A moment hierarchy for spins 3/2 on a truncated tetrahedron

All 12 sites have spin s = 3/2. H = Σ J Sᵢ·Sⱼ over 18 bonds:
J = 1 on the path 1–2–…–12, 1–11, 1–12, 2–4, 3–9, 5–7, 6–12, 8–10
It has 1.7×10⁷ states and 24 site symmetries. Enclose its ground-state energy E₀.

Bounds are rounded outwards (lower ones down, upper ones up). Gaps and percentages come from the printed bounds.

Luttinger–Tisza. The matrix J has det(x − J) = x²(x + 2)³(x + 1)³(x − 2)³(x − 3). Its lowest eigenvalue is −2 (3-fold), so J + μ ⪰ 0 for μ = 2. Then H + ½Σ μSᵢ² is a sum of squares, and E₀ ≥ −½Σ μ s(s+1) = −½(12×2×3.75) ≥ −45.000. With s² instead, unentangled states have ⟨H⟩ ≥ −27.000.

Or split H into solvable pieces and their symmetry images, and add up the minima. S(A) sums the spins on the sites A:
  0.5 S(1,11,12)² ≥ 0.5×(1/2)×(3/2) = 0.375; likewise S(2,3,4)², S(5,6,7)² and S(8,9,10)²
  S₁·S₂ ≥ −(3/2)×(3/2 + 1) = −3.75; likewise S₃·S₉, S₄·S₅, S₆·S₁₂, S₇·S₈ and S₁₀·S₁₁
Subtract the squares' s(s+1) terms, 6×3.75 = 22.5. So E₀ ≥ 4×0.375 − 6×3.75 − 22.5 = −43.5. Luttinger–Tisza's optimum would make 0.5 S(1,11,12)² ≈ 0.00, below its minimum.

From above, couple spins of sizes a and b to c (a ⊗ b → c), step by step. In a coupled state Sᵢ acts as gᵢS(A) (projection theorem), with g = 1 at first. Joining A to B adds the energy K times the product S(A)·S(B), where K = Σ J gᵢgⱼ over the bonds between them:
  Align S(2,5) to 3: g = 1/2.
  Align S(8,11) to 3: g = 1/2.
  S(8,11) with S₁₀, 3 ⊗ 3/2 → 3/2: product (3.75 − 12 − 3.75)/2 = −6, K = 2×1×(1/2) = 1, energy −6; g scales by (12 − 6)/3.75 = 8/5 and −3/5.
  S₆ with S(8,10,11), 3/2 ⊗ 3/2 → 3: product (12 − 3.75 − 3.75)/2 = 2.25, K = 0, energy 0; g scales by 1/2 and 1/2.
  S(6,8,10,11) with S₇, 3 ⊗ 3/2 → 3/2: product (3.75 − 12 − 3.75)/2 = −6, K = 1×(1/2) + 1×(2/5) = 0.9, energy −5.4; g scales by (12 − 6)/3.75 = 8/5 and −3/5.
  S₁ with S(6,7,8,10,11), 3/2 ⊗ 3/2 → 3: product (12 − 3.75 − 3.75)/2 = 2.25, K = 1×(16/25) = 0.64, energy 1.44; g scales by 1/2 and 1/2.
  S(1,6,7,8,10,11) with S₁₂, 3 ⊗ 3/2 → 3/2: product (3.75 − 12 − 3.75)/2 = −6, K = 1×(1/2) + 1×(2/5) + 1×(8/25) = 1.22, energy −7.32; g scales by (12 − 6)/3.75 = 8/5 and −3/5.
  S(1,6,7,8,10,11,12) with S₄, 3/2 ⊗ 3/2 → 3: product (12 − 3.75 − 3.75)/2 = 2.25, K = 0, energy 0; g scales by 1/2 and 1/2.
  S(1,4,6,7,8,10,11,12) with S(2,5), 3 ⊗ 3 → 0: product (0 − 12 − 12)/2 = −12, K = 1×(2/5)×(1/2) + 2×1×(1/2)×(1/2) + 1×(8/25)×(1/2) + 1×(−6/25)×(1/2) = 0.74, energy −8.88.
  S₃ with S₉, 3/2 ⊗ 3/2 → 0: product (0 − 3.75 − 3.75)/2 = −3.75, K = 1, energy −3.75.
So E₀ ≤ −6 − 5.4 + 1.44 − 7.32 − 8.88 − 3.75 = −29.91, with S = 0.

Matrix-product states of spin 0 keeping 10, 30, 100 and 300 multiplets (3 s) certify E₀ ≤ −33.438, −34.386, −34.639 and −34.640. From below, minimize ⟨H⟩ over moments that obey ⟨O†O⟩ ≥ 0 for O in a growing span of operators, and two commutator conditions that any ground state meets. Quadratics are Sᵢ·Sⱼ, Sᵢ×Sⱼ and the symmetric traceless tensors SᵢᵃSⱼᵇ (also with i = j). Gaps are relative to the best trial energy, −34.640:
  the identity and the 12 spins, which is Luttinger–Tisza with the best μ (5 moments, <0.1 s): E₀ ≥ −45.000, gap 30%
  + quadratics on the 18 bonds (45 moments, <0.1 s): E₀ ≥ −36.471, gap 5.3%
  + quadratics on 42 pairs within distance 2 (103 moments, 0.1 s): E₀ ≥ −36.053, gap 4.1%
  + quadratics on all 66 pairs (117 moments, 0.2 s): E₀ ≥ −36.008, gap 3.9%
  + ⟨[H, Sᵢ·Sⱼ×Sₖ]⟩ = 0 (117 moments, 0.1 s): E₀ ≥ −35.995, gap 3.9%
  + ⟨[O†, [H, O]]⟩ ≥ 0 (117 moments, 0.4 s): E₀ ≥ −35.714, gap 3.1%
  + Sᵢ(Sⱼ·Sₖ) and Sᵢ·Sⱼ×Sₖ on connected sites (417 moments, 0.7 s): E₀ ≥ −35.225, gap 1.7%
So −2.9355 ≤ E₀/12 ≤ −2.8866. Entanglement gains at least −27 + 34.64 = 7.64, and the enclosure's width, 0.585, is 7.7% of that.

The quadratics gain 8.992 in reaching −36.008. That bound falls to −36.538 (6% of the gain lost) without Sᵢ·Sⱼ, falls to −41.928 (66% of the gain lost) without Sᵢ×Sⱼ and falls to −36.045 (under 1% of the gain lost) without the tensors.

Uncertified mean ⟨Sᵢ·Sⱼ⟩ in the last relaxation (trial state in brackets):
  distance 1: −2.98 (−2.99) on 6 pairs like 1–2, −1.44 (−1.39) on 12 pairs like 1–11
  distance 2: 1.06 (1.02) on 24 pairs like 1–3
  distance 3: −1.05 (−1.02) on 12 pairs like 1–5, −0.01 (−0.01) on 12 pairs like 1–7
The pieces' gap of 26% arises as the trial state's unrounded correlations give 0.5 S(1,11,12)² ≈ 1.4 against 0.375 and S₁·S₂ ≈ −2.99 against −3.75.

With ⟨H⟩ at most the trial energy, quadratics and commutators certify that in any ground state ⟨Sᵢ·Sⱼ⟩, averaged over the 12 pairs like 1–11, is in [−1.58, −1.27], out of [−3.75, 2.25]. Likewise S(S+1) ≤ 5.3, so the total spin is at most 1.